A Delsarte–Yudin test of the axes through an eigenspace embedding of the point graph of a generalized quadrangle of order (4, 2) as a ground state of exp(−2r)/r on ℝP¹⁹

N = 45 undirected axes in ℝ²⁰ act as classical particles. Two at an angle θ have the distance r = sin θ. The energy E sums exp(−2r)/r over all 990 pairs, and E₀ is its minimum. The candidate is the axes through the vertices of the point graph of a generalized quadrangle of order (4, 2), which is distance-regular with intersection array {12, 8; 1, 3}, projected on the eigenspace 3 of its adjacency matrix and normalized.

Bounds are rounded outwards (lower ones down, upper ones up). Unlike other decimals, differences from a bound (also as percentages) use its printed value.

A vertex has 12, 32 others at graph distances 1, 2. The eigenvalue equation for the inner products t_i at distance i reads 12t₁ = 3, 1 + 3t₁ + 8t₂ = 3t₁, so they are 1/4, −1/8. Their squares sum to 9/4 over all vertices, which confirms the dimension 45/(9/4) = 20. For axes these inner products are squared.

Write exp(−2r)/r as f(t), with t = cos²θ. The zonal polynomials of ℝP¹⁹ are P₁ = (20t − 1)/19, P₂ = (176t² − 44t + 1)/133, P₃ = (5824t³ − 3120t² + 360t − 5)/3059, … Decimals are calculated from unrounded values, and then rounded.
t | partners n | f | P₁ | P₂ | P₃
1/64 | 32 | 0.1385617 | −11/304 | 13/4864 | −67/1789952
1/16 | 12 | 0.1489384 | 1/76 | −17/2128 | 431/195776
So E/N = ½ Σ n f = 3.110618. The candidate's structure factors S_k = 1 + Σ n P_k are S₁ = 0, S₂ = 1053/1064, S₃ = 401427/391552, so it's a 1-design. Any configuration's S_k are sums of squares, and for h = Σ c_k P_k,
2E/N = 45c₀ − h(1) + Σ n (f − h) + Σ_(k≥1) c_k S_k.
A bound needs h ≤ f and c₁, c₂, … ≥ 0.

Interpolating f at its own 1/64, 1/64, 1/16, 1/16 gives Newton coefficients 0.1385617, 0.2100377, 0.2417361, 0.2531859, and h = 0.147333 + 0.2620084 P₁ + 0.2672358 P₂ + 0.1329835 P₃. It proves E₀/N ≥ 2.9102, and misses the candidate by (c₂S₂ + c₃S₃)/2 ≈ 0.200.

With S₁ = 0 the 44 partners have the mean t = 5/176, so Jensen's inequality suggests a tangent nearby. At t = 1/35, f = 0.1413201 and f′ = 0.2161216, so the tangent is h = 0.1459513 + 0.2053155 P₁. The slack f − h = (t − 1/35)² f⁽²⁾(ξ)/2 is nonnegative, like every derivative of f. Hence E₀/N ≥ (45c₀ − h(1))/2 ≈ (45 × 0.1459513 − 0.3512668)/2, and
3.10827 ≤ E₀/N ≤ 3.11062.

These bounds differ by 0.00235, which is 1.8% of the 0.132 saved over random positions. Of the slack, 27.0% comes from t = 1/64 and 73.0% from t = 1/16. The candidate is not a ground state: numerical descent reaches a verified E/N ≤ 3.10875, which is below the candidate's E/N by 0.00187, or 80% of the gap. So 3.10827 ≤ E₀/N ≤ 3.10875.